Closed-form bounds for a C₂₀H₁₄ hydrocarbon with four hexagons in the Hubbard model

The molecule is C₂₀H₁₄, with the SMILES C=C1C=CC2=CC3=CC4=CC=CC=C4C=C3C=C2C1=C. Its 20 carbons, numbered in that order, have one π orbital each, and the 23 bonds are 1–2–…–20, 2–19, 5–18, 7–16 and 9–14. The Hamiltonian is H = −t Σ hᵢⱼ + U Σ nᵢ↑nᵢ↓, where hᵢⱼ = Σσ (c†ᵢσ cⱼσ + h.c.) hops along a bond. Here t = 1 and U = 12, so energies are in units of t.

We bracket E₀, the lowest energy of this finite lattice model with 20 π electrons, from the bond graph and its spectrum. Working figures are rounded, while bounds come from interval arithmetic.

Bounds are rounded outwards (lower ones down, upper ones up), and working figures to the nearest. Gaps and percentages come from the printed bounds, and a percentage after “at least” is rounded down.

The graph is bipartite, with the 10 atoms 1, 3, 5, 7, 9, 11, 13, 15, 17 and 19 on one sublattice and 10 on the other, so by Lieb's theorem the ground state has spin 0. Its adjacency matrix A has no zero eigenvalues, and the eigenvalues are ±x, where y = x² solves y¹⁰ − 23y⁹ + 219y⁸ − … + 16 = 0. So x = 2.49181, 2.26032, 1.87700, 1.51768, 1.41421, 1.27588, 1.07055, 0.88701, 0.41281 and 0.35247. Dropping the repulsion gives E₀ ≥ −2Σx ≥ −27.120.

Langer and Mattis's bound splits H − 60 by spin, into two copies of Tσ + 3Σsᵢ(nᵢσ − ½), where Tσ is one spin's hopping and sᵢ = 2nᵢ,−σ − 1 = ±1 is conserved. With s the diagonal matrix of those signs, each is at least −½tr√(A² + 9 − 3(As + sA)). Changing sign on one sublattice reverses only the last term, so by concavity it can be dropped:
E₀ ≥ 60 − tr√(A² + 9) ≈ 60 − 2(3.8999 + 3.7562 + 3.5388 + 3.3620 + 3.3166 + 3.2600 + 3.1853 + 3.1284 + 3.0283 + 3.0206) = −6.9922, and the certified bound is E₀ ≥ −6.993.

Counting closed walks avoids the eigenvalues. From tr A² = 46, Jensen's inequality gives E₀ ≥ 60 − 20√(23/10 + 9) ≥ −7.231. The graph has 23 bonds, 34 two-bond paths, 48 three-bond paths, eight three-armed stars and four 6-cycles, so tr A⁴ = 2×23 + 4×34 = 182 and tr A⁶ = 2×23 + 12×34 + 6×48 + 12×8 + 12×4 = 886. The Gauss rule with these moments of y = x² has nodes at the roots of 127y² − 779y + 636, 0.9697 and 5.1641, with weights 13.6569 and 6.3431. It can only overestimate √(y + 9), whose fourth derivative is negative, so E₀ ≥ −6.994, which recovers 99.6% of the 0.238 that Jensen lost.

For upper bounds, let the two spins fill the negative levels of −A with opposite staggered potentials ±Δ. At Δ = 5.8, with ω = √(x² + Δ²), each eigenvalue ±x contributes −x²/ω to the hopping energy and Δ/ω to the total staggered moment.

x | eigenvalues | ω | x²/ω | Δ/ω
2.49181 | 2 | 6.31262 | 0.98360 | 0.91879
2.26032 | 2 | 6.22487 | 0.82075 | 0.93175
1.87700 | 2 | 6.09616 | 0.57793 | 0.95142
1.51768 | 2 | 5.99528 | 0.38419 | 0.96743
1.41421 | 2 | 5.96992 | 0.33501 | 0.97154
1.27588 | 2 | 5.93868 | 0.27411 | 0.97665
1.07055 | 2 | 5.89797 | 0.19432 | 0.98339
0.88701 | 2 | 5.86743 | 0.13409 | 0.98851
0.41281 | 2 | 5.81467 | 0.02931 | 0.99748
0.35247 | 2 | 5.81070 | 0.02138 | 0.99816

The hopping energy is −7.50938, and the moment per atom is m = 0.968512. Each atom's double occupancy is (1 − mᵢ²)/4, and uneven moments only lower the total, so this spin-density wave's repulsion is at most 60(1 − m²) ≈ 3.71907, and E₀ ≤ −3.790. A self-consistent unrestricted determinant reaches −3.794, with |n↑ − n↓| = 0.99 (1, 20), 0.97 (3, 4, 6, 8, 10, 11, 12, 13, 15, 17) and 0.96 (2, 5, 7, 9, 14, 16, 18, 19) on the atoms in brackets.

A product of singlets puts the six-electron ground state on the hexagons {5, 6, 7, 16, 17, 18} and {9, 10, 11, 12, 13, 14} (at most −1.3998 each) and the two-electron one on 1–2, 3–4 and 19–20 (6 − √40 = −0.3246 each), and leaves one electron on each of atoms 8 and 15. The other eight bonds average to zero, so E₀ ≤ −3.773.

With the unrestricted determinant, −6.993 ≤ E₀ ≤ −3.794, a gap of 84% of that state's binding energy from separate atoms. A matrix-product state of bond dimension 200 reaches −4.944, so at least 35% of that gap is on the upper side. Redoing the closed-form constructions at other U, with Δ retuned (to 0, the free determinant, for U ≤ 1), gives:

U | E₀ ≥ | ≤ spin-density wave | ≤ product of singlets | gap to the best of these
0.5 | −24.787 | −24.619 | −19.847 | 0.68%
1 | −22.765 | −22.119 | −17.886 | 2.9%
2 | −19.455 | −17.139 | −14.527 | 14%
4 | −14.796 | −10.491 | −9.822 | 41%
8 | −9.636 | −5.607 | −5.512 | 72%
16 | −5.440 | −2.856 | −2.859 | 90%